A static Holstein distortion of the Hubbard model on a chain with four-rings and six sites per cell at n = 1

Spin-½ electrons move on an infinite one-dimensional lattice with sites A, B, C, D, E and F in each cell. Each cell's bonds, with the far end's cell offset in brackets, are of three types:
  α: A–B, D–E
  β: A–E, B–D, D–B(1), E–A(1)
  γ: B–C, E–F
Coordination numbers are 3 for A and D, 4 for B and E, and 1 for C and F.

  H = −Σ_bonds t T_ij + Σ_sites (U/2) q_i²,

with T_ij = Σ_σ (c†_iσ c_jσ + h.c.) and q_i = n_i − 1. Here t = 1 and U = 2. There is n = 1 electron per site, and e is the ground-state energy per site. A static distortion adds u n_i to H on C, and subtracts it on F, at an elastic cost Ku² per site, with |u| ≤ 4. For which K does the minimum of Φ = e(u) + Ku² provably lie at u ≠ 0, and where?

Bounds on e, Φ and |u| are rounded outwards (lower ones down, upper ones up), and the limits on K down. Gaps come from the printed numbers.

Lower bounds come from Anderson's argument. In a symmetry-averaged state equivalent terms have equal means, so one cell of H − μ Σ q_i has the same mean as any cluster operator h with the same total coefficient for each type of term. That mean is at least the lowest level of h over all particle numbers, or the sum of these if several clusters share h. The equivalent sites are A ~ D, B ~ E and C ~ F. At u ≠ 0 only the symmetries that keep the distortion count, so some types split. The coefficients are optimized on the sites A0 B0 C0 D0 E0 (I) and A0 D0 E0 F0 A1 (II), and then on A0 B0 C0 D0 E0 F0 A1, there with T_ij and S_i·S_j allowed on further pairs (S_i the spin at i), in 1 s a point. Sites are named by position, so B1 is site B of cell 1. Upper bounds are from matrix-product states of bond dimension up to 56. The gap between the two is given relative to the energy 0.870 that the undistorted trial state gains over uncorrelated sites, filled at random so as to minimize just the on-site terms. At u = 0 these have energy 0.

At u = 0, with sites numbered from 1 as listed, the coefficients on five sites round to
  h on I = −0.42 T_12 − 0.42 T_45 − 0.45 T_15 − 0.46 T_24 − 0.02 T_23 + 0.9 q_1² + 0.91 q_4² − 0.01 q_2² − 0.03 q_5² + 0.05 q_3².
  h on II = −1.16 T_23 − 3.09(T_13 + T_35)/2 − 1.98 T_34 + 0.22(q_1² + q_5²)/2 − 0.03 q_2² + 2.04 q_3² + 1.95 q_4².
With 0, 1, 2, … electrons the lowest levels are about 1.82, 0.39, −0.83, −1.20, −1.254, −1.256, −1.254, −1.20, −0.83, 0.39, 1.82 on I; 4.18, −0.57, −4.14, −4.83, −4.910, −4.906, −4.910, −4.83, −4.14, −0.57, 4.18 on II. The proved minima give e ≥ [−1.2556 − 4.9100]/6 ≥ −1.028.

At u = 2, the coefficients on five sites, at μ = −0.07, round to
  h on I = −T_12 − 0.4 T_15 − T_23 − 2 T_24 − 0.79 T_45 + 0.06 q_1² + q_2² + q_3² + 1.01 q_4² − 0.05 q_5² + 2.07 q_3 + 0.02 q_1 + 0.07 q_2 + 0.08 q_4 + 0.11 q_5.
  h on II = −1.6(T_13 + T_35)/2 − 0.21 T_23 − T_34 + 0.94(q_1² + q_5²)/2 − 0.01 q_2² + 1.05 q_3² + q_4² − 1.93 q_4 + 0.05(q_1 + q_5)/2 − 0.01 q_2 − 0.04 q_3.
The levels are about 0.67, −2.65, −5.31, −5.371, −5.371, −5.371, −5.27, −4.12, −2.07, 1.41, 5.37 on I; 4.91, 1.46, −1.09, −2.07, −2.75, −2.917, −2.919, −2.928, −2.59, −1.09, 1.05 on II. The proved minima give e ≥ [−5.3714 − 2.9279]/6 ≥ −1.384. A separate certificate, not shown, has less rounded coefficients, and its own minima over all particle numbers give −1.382.

The table's other lower bounds, including all those on 7 sites, come from separate certificates that are not shown. Unless stated otherwise, what follows uses the better lower bound in each row.
u | lower bound, 5 sites | lower bound, 7 sites | upper bound | gap
0 | −1.028 | −0.984 | −0.870 | 13%
0.25 | −1.103 | −1.064 | – | –
0.5 | −1.109 | −1.068 | −0.879 | 22%
1 | −1.147 | −1.098 | −0.906 | 22%
1.5 | −1.250 | −1.218 | −1.000 | 25%
2 | −1.382 | −1.357 | −1.127 | 26%
2.5 | −1.527 | −1.506 | −1.272 | 27%
3 | −1.678 | −1.660 | −1.422 | 27%
4 | −1.991 | −1.976 | – | –

The lattice distorts if some trial state has Φ below the lower bound at u = 0:
  u = 0.5: −0.879 is too high
  u = 1: −0.906 is too high
  u = 1.5: (−0.984 + 1.000)/1.5² proves it for K < 0.007
  u = 2: (−0.984 + 1.127)/2² proves it for K < 0.035
  u = 2.5: (−0.984 + 1.272)/2.5² proves it for K < 0.046
  u = 3: (−0.984 + 1.422)/3² proves it for K < 0.048
So u ≠ 0 for every K < 0.048. The bound from five sites would reach K < 0.043. If the trial energy at u = 0 were exact, the limit would be 0.064.

A symmetry reverses u, and e is concave in u since H is linear in it. So between grid points e lies above the chords of the lower bounds. At K = 0.039 the best trial state has Φ ≤ −1.422 + 0.039 × 3² ≤ −1.071.
range of u | slope of the chord | Φ is at least | verdict
0 to 0.25 | −0.32 | −1.062 | excluded
0.25 to 0.5 | −0.016 | −1.062 | excluded
0.5 to 1 | −0.06 | −1.062 | excluded
1 to 1.5 | −0.24 | −1.131 | possible
1.5 to 2 | −0.278 | −1.201 | possible
2 to 2.5 | −0.298 | −1.263 | possible
2.5 to 3 | −0.308 | −1.309 | possible
3 to 4 | −0.316 | −1.352 | possible
Solving for the crossings, and rounding outwards, leaves 1.07 ≤ |u| ≤ 4.

At K = 0.027, u = 3 gives Φ ≤ −1.179, which leaves 1.61 ≤ |u| ≤ 4. At K = 0.08, u = 0 gives Φ ≤ −0.870, which leaves |u| ≤ 3.37. At K = 0.2, u = 0 gives Φ ≤ −0.870, which leaves |u| ≤ 1.15.